Ground-state bootstrap of a chain of double wells

On the whole of ℝ³, with ħ = 1, H = ½(p_x² + p_y² + p_z²) + V and
  V = −0.5(x² + y² + z²) + (x⁴ + y⁴ + z⁴) + (x² − y²)² + 0.25(y − z)².
Bound the ground energy E₀ on both sides.

Bounds, including derived ones, are rounded outwards (lower ones down, upper ones up). Widths, growth factors and percentages come from the printed numbers, and keep two significant digits.

Expanded, V = 2x⁴ − 2x²y² + 2y⁴ + z⁴ − 0.5x² − 0.25y² − 0.5yz − 0.25z². The ground state is invariant under x → −x and (y, z) → (−y, −z). The partial derivatives of V are
  V_x = 8x³ − 4xy² − x
  V_y = −4x²y + 8y³ − 0.5y − 0.5z
  V_z = 4z³ − 0.5y − 0.5z
Stationarity, ⟨[H, O]⟩ = 0, gives
  O = xp_x: ⟨p_x²⟩ = 8⟨x⁴⟩ − 4⟨x²y²⟩ − ⟨x²⟩
  O = yp_y: ⟨p_y²⟩ = −4⟨x²y²⟩ + 8⟨y⁴⟩ − 0.5⟨y²⟩ − 0.5⟨yz⟩
  O = zp_z: ⟨p_z²⟩ = 4⟨z⁴⟩ − 0.5⟨yz⟩ − 0.5⟨z²⟩
  O = yp_z − zp_y: 4⟨x²yz⟩ − 8⟨y³z⟩ + 4⟨yz³⟩ − 0.5⟨y²⟩ + 0.5⟨z²⟩ = 0
So E₀ = ⟨ε⟩, with ε = 6x⁴ − 6x²y² + 6y⁴ + 3z⁴ − x² − 0.5y² − yz − 0.5z².

Every state has ⟨O†O⟩ ≥ 0, and the ground state also has ⟨O†[H, O]⟩ ≥ 0, as O cannot lower its energy. For O = ∂_x + W, with a polynomial W, these are ⟨P⟩ ≥ 0 and ⟨N⟩ ≥ 0, where
  P = xV_x + W² − W_x, N = ½V_xx − 2WV_x + 0.5|∇W|², and likewise in the other variables.

From below:
  O = ∂_x + x: P₁ = 8x⁴ − 4x²y² − 1
  O = ∂_y + 1.1y − 0.2z: P₂ = −4x²y² + 8y⁴ + 0.71y² − 0.94yz + 0.04z² − 1.1
  O = ∂_z − 0.2y + 1.1z: P₃ = 4z⁴ + 0.04y² − 0.94yz + 0.71z² − 1.1
  ε − 0.5P₁ − 0.5P₂ − 0.5P₃ = 2x⁴ − 2x²y² + 2y⁴ + z⁴ − x² − 0.875y² − 0.06yz − 0.875z² + 1.6
This equals 0.9 + vᵀGv, where the positive pivots of G's Gaussian elimination show that it is a sum of squares:
  v = (z², yz, y², x², 1), G = [1, 0, −0.04, 0, −0.4375; 0, 0.08, 0, 0, −0.03; −0.04, 0, 2, −1, −0.4375; 0, 0, −1, 2, −0.5; −0.4375, −0.03, −0.4375, −0.5, 0.7], pivots ≈ 1.0, 0.080, 2.0, 1.5, 0.041
Hence E₀ ≥ 0.9.

From above:
  O = ∂_x + 3.9x: N₄ = −62.4x⁴ + 31.2x²y² + 19.8x² − 2y² + 7.105
  O = ∂_y + 3.9y: N₅ = 31.2x²y² − 62.4y⁴ − 2x² + 15.9y² + 3.9yz + 7.355
  O = ∂_z + 2.7z: N₆ = −21.6z⁴ + 2.7yz + 8.7z² + 3.395
  −ε − 0.12N₄ − 0.12N₅ − 0.18N₆ = 1.488x⁴ − 1.488x²y² + 1.488y⁴ + 0.888z⁴ − 1.136x² − 1.168y² + 0.046yz − 1.066z² − 2.3463
This equals −3.65 + Σ vᵀGv:
  v = (z², y², x², 1), G = [0.888, 0, 0, −0.548; 0, 1.488, −0.744, −0.599; 0, −0.744, 1.488, −0.568; −0.548, −0.599, −0.568, 1.3037], pivots ≈ 0.89, 1.5, 1.1, 0.050
  v = (z, y), G = [0.03, 0.023; 0.023, 0.03], pivots ≈ 0.030, 0.012
Hence E₀ ≤ 3.65.

Give weight 1 to x, y and z and weight 2 to each momentum. Both conditions, for all O up to a total weight, and stationarity, for products of two such O, form a semidefinite program in the moments. Its least and greatest ⟨H⟩ bound E₀, and its duals are checked exactly. The width between the bounds is relative to the zero-point energy, E₀ − min V ≈ 2.15.

constraints | free moments | lower | upper | width | seconds
⟨V⟩ with position moments only | 13 | −0.1876 | none | — | 0.03
weight 2, without ⟨O†[H, O]⟩ ≥ 0 | 12 | 0.96 | none | — | 0.04
weight 2 (13 operators) | 12 | 0.96 | 3.55 | 1.2 | 0.06
weight 3 (32 operators) | 32 | 1.945 | 2.13 | 0.086 | 0.2
weight 4 (71 operators) | 65 | 1.96015 | 1.9651 | 0.0023 | 1
weight 5 (140 operators) | 129 | 1.9603863 | 1.960409 | 1.1×10⁻⁵ | 8
weight 6 (259 operators) | 225 | 1.96038814 | 1.96038831 | 7.9×10⁻⁸ | 74

Trial states give E₀ ≤ 1.973 (Hartree product) and E₀ ≤ 1.96038818 (24 oscillator states a variable). The bootstrap's upper bound passes the first at weight 4.

With constraints left out at weight 4, each bound's distance from the opposite end of the best interval, [1.96038814, 1.96038818], grows by the factor in brackets:

restriction | lower | upper
momenta appear in no product | 1.932 (×120) | 3.53 (×330)
no product of two momenta | 1.9592 (×5.0) | 1.9664 (×1.3)
⟨O†O⟩ only without momenta | 1.22 (×3100) | 2.38 (×89)
⟨O†[H, O]⟩ ≥ 0 only to weight 3, stationarity kept | 1.945 (×65) | 2.13 (×36)
no O of weight 4 acts on z | 1.9573 (×13) | 1.997 (×7.8)

The same constraints bound other means. The further columns are uncertified.

mean of | certified at weight 4 | a loose optimum at weight 2, without ⟨O†[H, O]⟩ ≥ 0 | Hartree product state
x² | [0.2712, 0.2742] | 0.4894 | 0.27
y² | [0.2618, 0.2644] | 0.47 | 0.26
z² | [0.3068, 0.3083] | 0.46 | 0.31
x²y² | [0.0775, 0.0796] | 0.23 | 0.070
yz | [0.0222, 0.0235] | 0.092 | 0 within 10⁻⁴
x²z² | [0.0830, 0.0851] | 0.22 | 0.083
x⁴ | [0.1934, 0.1949] | 0.2396 | 0.19
p_x² | [0.9649, 0.9688] | 0.51 | 0.97

The loose optimum has ⟨x⁴⟩/⟨x²⟩² = 1.00, as if |x| took a single value, while the true ratio is in [2.572, 2.650]. O = 0.49y + z + 0.04x²y − 0.06y³ has zero mean, ⟨O[H, O]⟩ ≤ 0.6051 and ⟨O²⟩ ≥ 0.3833, so E₁ − E₀ ≤ 1.579 (diagonalization gives 1.554). A Gaussian with variances 0.25, 0.24 and 0.29 gives E₀ ≤ 2.0473, above the best upper bound by 4.0% of the zero-point energy.